The Neumann gap of a polyomino of 18 squares

· A · · B · · ·
· C D · E F G H
· I · · J K L ·
M N O P Q · · ·
· R · · · · · ·

With ∂ψ/∂n = 0 on the boundary of these 18 unit squares, the continuum −∇² has λ₁ = 0. Bound λ₂. Refine the bounds with high-order elements.

Bounds are rounded outwards (lower ones down, upper ones up). Widths come from the printed bounds.

Let m be the mean of ψ on a square. Over adjacent pairs, Σ(m − m′)² ≤ ∫|∇ψ|², and the variance within the squares is at most ∫|∇ψ|²/π². Adding the variances between and within them gives 1/λ₂ ≤ 1/a + 1/π², where a is the gap of the squares' graph Laplacian.

Dropping FK and GL leaves a tree. Join every pair of squares by its path. By Cauchy–Schwarz, 18/a is at most the largest total length of the paths through one link.

link | smaller side | sizes | each side's summed distances to it | total length
PQ | ACDIMNOPR | 9, 9 | 26, 23 | 9×9 + 9×26 + 9×23 = 522
OP | ACDIMNOR | 8, 10 | 18, 32 | 8×10 + 10×18 + 8×32 = 516
JQ | BEFGHJKL | 8, 10 | 15, 35 | 8×10 + 10×15 + 8×35 = 510
NO | ACDIMNR | 7, 11 | 11, 42 | 7×11 + 11×11 + 7×42 = 492
EJ | BEFGH | 5, 13 | 7, 48 | 5×13 + 13×7 + 5×48 = 396
IN | ACDI | 4, 14 | 5, 55 | 4×14 + 14×5 + 4×55 = 346
CI | ACD | 3, 15 | 2, 69 | 3×15 + 15×2 + 3×69 = 282
EF | FGH | 3, 15 | 3, 62 | 3×15 + 15×3 + 3×62 = 276
FG | GH | 2, 16 | 1, 77 | 2×16 + 16×1 + 2×77 = 202
JK | KL | 2, 16 | 1, 57 | 2×16 + 16×1 + 2×57 = 162
GH | H | 1, 17 | 0, 93 | 17 + 93 = 110
AC | A | 1, 17 | 0, 85 | 17 + 85 = 102
CD | D | 1, 17 | 0, 85 | 17 + 85 = 102
KL | L | 1, 17 | 0, 73 | 17 + 73 = 90
BE | B | 1, 17 | 0, 67 | 17 + 67 = 84
MN | M | 1, 17 | 0, 63 | 17 + 63 = 80
NR | R | 1, 17 | 0, 63 | 17 + 63 = 80

So a ≥ 1/29 and λ₂ ≥ 0.0343. The full Laplacian has the diagonal (1, 1, 3, 1, 3, 3, 3, 1, 2, 3, 3, 2, 1, 4, 2, 2, 2, 1). With 0.05 taken off it, the pivots are 0.950, 0.950, 1.90, 0.423, 1.90, 2.42, 2.54, 0.556, 0.766, 2.28, 1.71, 0.182, 0.950, 1.59, 1.32, 1.19, −0.955, 0.00043. Only Q's is negative, so a > 0.05 and λ₂ ≥ 0.0497. From above, try a bilinear ψ with these corner values:

  ·  24  24   · −17 −17   ·   ·   ·
  ·  23  23  23 −17 −17 −18 −19 −19
  ·  20  21  23 −14 −15 −17 −19 −19
 17  17  14   4  −7 −12 −17 −18   ·
 17  16  13   4  −4  −8   ·   ·   ·
  ·  14  15   ·   ·   ·   ·   ·   ·

Summed from A to R, ∫|∇ψ|² = (6 + 0 + 40 + 16 + 40 + 28 + 16 + 0 + 172 + 220 + 96 + 16 + 4 + 60 + 544 + 564 + 196 + 22)/6 = 340, ∫ψ² = (19884 + 10404 + 17050 + 18232 + 8950 + 10114 + 11998 + 12996 + 11746 + 5290 + 8418 + 11350 + 10102 + 8130 + 3028 + 300 + 2260 + 7576)/36 = 14819/3 and ∫ψ = 1/2. Without its mean, ψ gives λ₂ ≤ 0.0689. On triangles of diameter h, Crouzeix–Raviart elements with Liu's correction, and conforming linear ones, give these lower and upper bounds:

h | edges | lower | upper | width/upper | time
1 | 125 | 0.0556 | 0.0693 | 20% | 10 ms
1/2 | 466 | 0.0590 | 0.0646 | 8.7% | 20 ms
1/4 | 1796 | 0.0605 | 0.0628 | 3.7% | 50 ms
1/8 | 7048 | 0.06120 | 0.06208 | 1.4% | 0.4 s (also bounding λ₃ to λ₆)

The finest mesh also proves λ₃ ≥ ρ = 0.307. For a normalized trial state u of energy Λ < ρ and a field σ with div σ = −Λu and σ·n = 0 on the walls, let η² = ∫|σ − ∇u|². Lehmann–Goerisch gives 1/λ₂ ≤ 1/Λ + ρη²/(Λ²(ρ − Λ)).

degree | triangles | η² | lower | upper Λ | width/upper | time
2 | 72 | 0.00173 | 0.0607 | 0.0629 | 3.5% | 20 ms
3 | 312, graded | 2.2×10⁻⁵ | 0.061619 | 0.061647 | 0.045% | 60 ms
4 | 552, graded | 6.2×10⁻⁷ | 0.06163040 | 0.06163118 | 0.0013% | 0.2 s